Local energies of the spin-1 XXZ bond-alternating chain with biquadratic exchange

Each cell n ∈ ℤ has spins aₙ and bₙ of length 1 (ħ = 1), and

H = Σₙ [aˣₙbˣₙ + aʸₙbʸₙ + 2 aᶻₙbᶻₙ + 0.5 (bˣₙaˣₙ₊₁ + bʸₙaʸₙ₊₁) + bᶻₙaᶻₙ₊₁ − (aₙ·bₙ)²].

Bound the ground-state energy per cell, e, by Barta's inequality with Jastrow functions.

Bounds are rounded outwards (lower ones down, upper ones and ⟨H⟩ up), but values after ≈ are rounded to the nearest. Gaps come from the printed bounds.

Turning every aₙ by π about z leaves no positive off-diagonal element. The ground state is then nonnegative, so for any ψ > 0, e is an average of the local energy Hψ/ψ per cell over configurations, and at least its minimum. For spins of length s and z component m, put ψ = φ Π √binomial(2s, s + m). A step from m to m ± 1 then contributes s ∓ m in place of a square root. A pattern lists the sites in the order a₁, b₁, a₂, … and repeats. In patterns, +, 0 and − are m = 1, 0 and −1.

For φ = 1 the local energy is 2 on ++, −2.5 on +0, −11 on +−, −4.5 on 00, −7 on +−00 and −8 on +−−+, and a search of all patterns finds nothing lower than −11.

For φ = Πₙ u^((aᶻₙ)² + (bᶻₙ)²), lowering aᶻₙ and raising bᶻₙ multiplies φ by u^(−2aᶻₙ + 2bᶻₙ + 2); lowering bᶻₙ and raising aᶻₙ₊₁, by u^(−2bᶻₙ + 2aᶻₙ₊₁ + 2); lowering aᶻₙ twice and raising bᶻₙ twice, by 1 (with the values before the move).

pattern | local energy | at u = 3/2
++ | 2 | 2.0000
+0 | −2.5 | −2.5000
+− | −6 − 5u⁻² | −8.2222
00 | −2 − 2.5u² | −7.6250
+−00 | −4 − 2u⁻² − u² | −7.1389

Each piece of the local energy depends on at most two consecutive spins, so a configuration is a path through overlapping words, and the lowest is a cycle. The table shows a few, including the lowest from a search of them all, the pattern +−, so e ≥ −74/9 ≈ −8.2222.

For φ = Πₙ u^((aᶻₙ)² + (bᶻₙ)²) v^(aᶻₙbᶻₙ) w^(bᶻₙaᶻₙ₊₁), lowering aᶻₙ and raising bᶻₙ multiplies φ by u^(−2aᶻₙ + 2bᶻₙ + 2) v^(aᶻₙ − bᶻₙ − 1) w^(−bᶻₙ₋₁ + aᶻₙ₊₁); lowering bᶻₙ and raising aᶻₙ₊₁, by u^(−2bᶻₙ + 2aᶻₙ₊₁ + 2) v^(−aᶻₙ + bᶻₙ₊₁) w^(bᶻₙ − aᶻₙ₊₁ − 1); lowering aᶻₙ twice and raising bᶻₙ twice, by w^(−2bᶻₙ₋₁ + 2aᶻₙ₊₁).

pattern | local energy | at u = 14/15, v = 5/13, w = 7/8
++ | 2 | 2.0000
+0 | −1 − w − 0.5v | −2.0673
+− | −5 − 4u⁻²vw² − u⁻²v²w − w⁴ | −7.08693
00 | −2 − 2u²v⁻¹ − 0.5u²w⁻¹ | −7.0276
++−− | −u⁻²v⁻²w | −6.7902
+−−+ | −3 − 4u⁻²vw⁻² − w⁻⁴ | −7.0127

With words of four spins, the search finds no cycle below the pattern +−, so e ≥ −7.0870.

A matrix-product state of bond dimension 32 gives e ≤ −6.800. Each row below optimizes one factor for every product of z components of its type and of even degree. Distances count places in the order above. The factors printed above were simplified, so a row of the same type can do better. A gap is the distance to −6.800 as a fraction of that bound's depth below the infinite-temperature energy of −4/3.

products | factors | e ≥ | gap | some lowest patterns | ⟨H⟩ in ψ | time
one site | 2 | −8.063 | 23% | 00, −+ | −3.240 | 0.01 s
pairs, distance ≤ 1 | 4 | −7.052 | 4.6% | 00, −+, ++−− | −5.529 | 0.02 s
pairs, distance ≤ 2 | 6 | −7.052 | 4.6% | +−, 00, −+ | −4.607 | 0.03 s
pairs, distance ≤ 3 | 8 | −6.966 | 3.0% | +−, 00, −+ | −5.737 | 0.2 s
degree ≤ 4, distance ≤ 1 | 6 | −6.896 | 1.8% | +−, 00, −+ | −6.315 | 0.03 s
degree ≤ 4, distance ≤ 2 | 16 | −6.894 | 1.7% | +−, 00, −+ | −6.203 | 0.1 s

So local energies and that state give −6.894 ≤ e ≤ −6.800. The lower bound comes from the optimized factors of the row “degree ≤ 4, distance ≤ 2”, by a separate certificate that is not printed. For comparison, locally translation-invariant density matrices on six spins give e ≥ −6.817 (1 s), a gap of 0.017, which is 5.5 times narrower than the 0.094 of local energies. Altogether, with those density matrices, −6.817 ≤ e ≤ −6.800.